Which solvable potential comes closest to a Coulomb potential with an exponential core?

In the continuum in three dimensions, H = −½∇² + V(r) in atomic units, with V(r) = −1/r + 2e^(−2r). With n radial nodes, bound the levels (n = 0, ℓ = 3), (n = 1, ℓ = 2), (n = 3, ℓ = 0) and (n = 2, ℓ = 3) by pointwise comparison with solvable potentials. Errors, in brackets, are relative to the binding energy.

Bounds are rounded outwards (lower ones down, upper ones up). Errors and the gap come from the printed numbers.

Let U be V plus the centrifugal term. If U − W ≥ c everywhere, min–max puts each level above c plus W's level, and U − W ≤ c puts it below. Each c is proved in interval arithmetic, for rounded parameters. Only some of the forms tried are listed. On each side the last is the best, leaving aside any that barely improves on a simpler one. Errors are measured from the middle of the node count's interval.

For n = 0, ℓ = 3, U = −1/r + 2e^(−2r) + 6/r², and a validated node count gives −0.03124899 < E < −0.03124898.
- The Coulomb form, W = ½[s(s − 1)/r² − b/r], has the level ½[−b²/(2n + 2s)²]. With s = 4 and b = 2: W = 6/r² − 1/r and U − W ≥ 0, tightest at r = ∞. Adding ½[−(2/8)²] ≈ −0.03125000 gives E ≥ −0.0312500 (0.0032%).
- From below, the search found no gain from moving s away from 4 in the Coulomb form.
- The oscillator form, W = ½[s(s − 1)/r² + b²r²], has the level ½[b(4n + 2s + 1)]. With s = 4 and b = 0.0111: W = 6/r² + 0.000061605r² and U − W ≤ −0.07464, tightest at r ≈ 20. Adding ½[0.0111·9] ≈ 0.04995 gives E ≤ −0.0246 (21%).
- Kratzer, with s = 4.09 and b = 2.08: W = 6.31905/r² − 1.04/r and U − W ≤ 0.001254, tightest at r ≈ 16. Adding ½[−(2.08/8.18)²] ≈ −0.032329 gives E ≤ −0.03107 (0.57%).
The gap is 0.58%. This is how far the two best curves lie from U:
r | 7.9 | 12 | 17 | 24 | 32
probability inside r | 2% | 15% | 48% | 85% | 98%
Coulomb, below | 3×10⁻⁷ | 8×10⁻¹¹ | under 10⁻¹² | under 10⁻¹² | under 10⁻¹²
Kratzer, above | 0.001303 | 0.000136 | 0.000005 | 0.000141 | 0.000316

For n = 1, ℓ = 2, U = −1/r + 2e^(−2r) + 3/r², and a validated node count gives −0.0311850 < E < −0.0311849.
- Coulomb, with s = 3 and b = 2: W = 3/r² − 1/r and U − W ≥ 0, tightest at r = ∞. Adding ½[−(2/8)²] ≈ −0.0312500 gives E ≥ −0.031250 (0.21%).
- Oscillator, with s = 3 and b = 0.00598: W = 3/r² + 0.0000178802r² and U − W ≤ −0.04941, tightest at r ≈ 30. Adding ½[0.00598·11] ≈ 0.03289 gives E ≤ −0.0165 (47%).
- Kratzer, with s = 3.12 and b = 2.07: W = 3.3072/r² − 1.035/r and U − W ≤ 0.000997, tightest at r ≈ 18. Adding ½[−(2.07/8.24)²] ≈ −0.031554 gives E ≤ −0.03055 (2.0%).

For n = 3, ℓ = 0, U = −1/r + 2e^(−2r), and a validated node count gives −0.02821 < E < −0.02820.
- Coulomb, with s = 1 and b = 2: W = −1/r and U − W ≥ 0, tightest at r = ∞. Adding ½[−(2/8)²] ≈ −0.03125 gives E ≥ −0.0313 (11%).
- Coulomb, with s = 1 and b = 1.26: W = −0.63/r and U − W ≤ 0, tightest at r = ∞. Adding ½[−(1.26/8)²] ≈ −0.01240 gives E ≤ −0.0124 (56%).
- Kratzer, with s = 1.42 and b = 2.05: W = 0.2982/r² − 1.025/r and U − W ≤ 0.00053, tightest at r ≈ 24. Adding ½[−(2.05/8.84)²] ≈ −0.02689 gives E ≤ −0.0263 (6.8%).

For n = 2, ℓ = 3, U = −1/r + 2e^(−2r) + 6/r², and a validated node count gives −0.013888296 < E < −0.013888295.
- Coulomb, with s = 4 and b = 2: W = 6/r² − 1/r and U − W ≥ 0, tightest at r = ∞. Adding ½[−(2/12)²] ≈ −0.013888889 gives E ≥ −0.01388889 (0.0043%).
- Oscillator, with s = 4 and b = 0.0016: W = 6/r² + 0.00000128r² and U − W ≤ −0.02051, tightest at r ≈ 73. Adding ½[0.0016·17] ≈ 0.01360 gives E ≤ −0.0069 (50%).
- Kratzer, with s = 4.09 and b = 2.04: W = 6.31905/r² − 1.02/r and U − W ≤ 0.000314, tightest at r ≈ 32. Adding ½[−(2.04/12.18)²] ≈ −0.014026 gives E ≤ −0.01371 (1.3%).

By these comparisons, the step from (n = 0, ℓ = 3) up to (n = 1, ℓ = 2) is between −0.00018 and 0.00070, which leaves their order open.